Klein–Gordon levels of a spinless particle in the Hulthén potential, from both sides

In the continuum in three dimensions (ħ = c = 1, unit mass), (E − V)²ψ = (1 − ∇²)ψ with V = −0.01/(e^(0.05r) − 1). The less singular solution is taken at r = 0. Bound the lowest positive E for ℓ = 0 and ℓ = 1. Errors are relative to the binding energy 1 − E.

Bounds are rounded outwards (lower ones down, upper ones up). Errors come from the printed numbers.

In each sector, and for any φ(r), completing a square gives 1 − ∇² ≥ M = 1 + φ′ + (2ℓ + 2)φ/r − φ². A solution needs (E − V)² ≥ M somewhere, and V ≤ 0, so E ≥ inf L with L = V + √M. From above, a trial energy E < 1 is at or above the level once ⟨(E − V)²⟩ ≥ 1 + ⟨p²⟩ in some state, so any reduced radial function u gives E ≤ ⟨V⟩ + √(1 + ⟨p²⟩ − ⟨V²⟩ + ⟨V⟩²). From a simple start, and with coefficients from convex optimization, each step adds the term that does best and can be rounded and proved in interval arithmetic, with near ties going to the shorter formula. A few of the others, picked by rank, are compared with it, using unrounded and uncertified optima. The tables give L at a few radii, the lower bound's error, and the time to round and prove it. Errors are measured from the middle of a validated node count's interval.

Take ℓ = 0. As V ≥ −0.2/r, N = ½ + √(0.25 − 0.04) ≈ 0.958258 gives E ≥ N/√(N² + 0.04) ≥ 0.9789 (29%).
1. With φ = 0.09/r + 0.193, M = 0.0819/r² + 0.35126/r + 0.962751 and L ≥ 0.9811, tightest at r ≈ 2.1 and ∞.
2. Adding r/(20 + r) removes 86% of the error. That gain would be 96% as large with e^(−0.05r) and 46% with r e^(−0.05r). With φ = 0.042/r + 0.208 − 0.026r/(20 + r), M = 0.040236/r² + 0.398528/r + 0.956736 − 0.075816/(20 + r) + 0.010816r/(20 + r) + 0.026r/(20 + r)² − 0.000676r²/(20 + r)² and L ≥ 0.98327, tightest at r ≈ 4.1 and ∞.
3. Adding r e^(−0.05r) removes 98% of the error. That gain would be 99% as large with e^(−0.1r) and 41% with r/(1 + r²). With φ = 0.04175/r + 0.2043 − 0.024r/(20 + r) + 0.000955r e^(−0.05r), φ′ + 2φ/r = 0.04175/r² + 0.4086/r − 0.048(30 + r)/(20 + r)² + 0.00004775(60 − r)e^(−0.05r) and L ≥ 0.9836055, tightest at r ≈ 2.0 and 8.1.
4. Adding r/√(100 + r²) removes 55% of the error. That gain would be 41% as large with r e^(−0.5r) and 2.8% with 1/(1 + r). With φ = 0.04176/r + 0.20422 − 0.021r/(20 + r) + 0.00118r e^(−0.05r) − 0.003095r/√(100 + r²), φ′ + 2φ/r = 0.04176/r² + 0.40844/r − 0.042(30 + r)/(20 + r)² + 0.000059(60 − r)e^(−0.05r) − 0.00619(150 + r²)/(100 + r²)^(3/2) and L ≥ 0.9836097, tightest at r ≈ 3.6 and 11.
A node count gives 0.98361313 < E < 0.98361314.
step | L(0.9) | L(3) | L(6.3) | L(11) | L(20) | error | time
1 | 0.9886 | 0.9817 | 0.9832 | 0.9840 | 0.9844 | 15% | 60 ms
2 | 0.98528 | 0.98334 | 0.98339 | 0.98381 | 0.98435 | 2.1% | 0.1 s
3 | 0.9836178 | 0.9836070 | 0.9836067 | 0.9836107 | 0.9837101 | 0.047% | 0.3 s
4 | 0.9836112 | 0.9836101 | 0.9836111 | 0.9836098 | 0.9836680 | 0.021% | 0.4 s
u = r e^(−0.21r) has ⟨p²⟩ = 0.0441, ⟨V⟩ ≈ −0.0372962 and ⟨V²⟩ ≈ 0.0031468, so the root is about 1.0209526 and E ≤ 0.983657 (0.27%). u = r^0.95 e^(−0.201r) has ⟨p²⟩ ≈ 0.04489000, ⟨V⟩ ≈ −0.03761491 and ⟨V²⟩ ≈ 0.00339580, so the root is about 1.02122920 and E ≤ 0.9836143 (0.0071%). The Schrödinger level, near 0.98469 with its rest mass, is too high by about 6.6%.

Take ℓ = 1. As V ≥ −0.2/r, N = ½ + √(2.25 − 0.04) ≈ 1.98661 gives E ≥ N/√(N² + 0.04) ≥ 0.99497 (364%).
1. With φ = 0.6/r + 0.062, M = 1.44/r² + 0.1736/r + 0.996156 and L ≥ 0.99804, tightest at r ≈ 13 and ∞.
2. Adding e^(−0.01r) removes 98% of the error. That gain would be 97% as large with r/(100 + r). With φ = 0.0134/r + 0.0469 + 0.055e^(−0.01r), M = 0.04002044/r² + 0.18634308/r + 0.99780039 + 0.218526e^(−0.01r)/r − 0.005709e^(−0.01r) − 0.003025e^(−0.02r) and L ≥ 0.998899, tightest at r ≈ 20 and ∞.
3. Adding e^(−0.05r) removes 97% of the error. That gain would be 99% as large with 1/(50 + r). With φ = 0.0143/r + 0.0444 + 0.059416e^(−0.01r) − 0.004e^(−0.05r), φ′ + 4φ/r = 0.0429/r² + 0.1776/r + 0.00059416(400/r − 1)e^(−0.01r) + 0.0002(r − 80)e^(−0.05r)/r and L ≥ 0.99891497, tightest at r ≈ 21 and 48.
A node count gives 0.998915381 < E < 0.998915382.
step | L(7) | L(15) | L(27) | L(43) | L(70) | error | time
1 | 1.00100 | 0.99809 | 0.99878 | 0.99917 | 0.99915 | 81% | 50 ms
2 | 0.999071 | 0.998909 | 0.998905 | 0.998915 | 0.998908 | 1.5% | 0.2 s
3 | 0.99891519 | 0.99891515 | 0.99891510 | 0.99891507 | 0.99891917 | 0.038% | 0.3 s
u = r² e^(−0.089r) has ⟨p²⟩ = 0.007921, ⟨V⟩ ≈ −0.0050130 and ⟨V²⟩ ≈ 0.0000480, so the root is about 1.0039413 and E ≤ 0.998929 (1.3%). u = r^1.86 e^(−0.0829r) has ⟨p²⟩ ≈ 0.00796022, ⟨V⟩ ≈ −0.00503930 and ⟨V²⟩ ≈ 0.00005082, so the root is about 1.00395956 and E ≤ 0.9989203 (0.45%).

Without the node counts, the best bounds above put the step from one of these levels to the next between 0.0153006 and 0.0153106.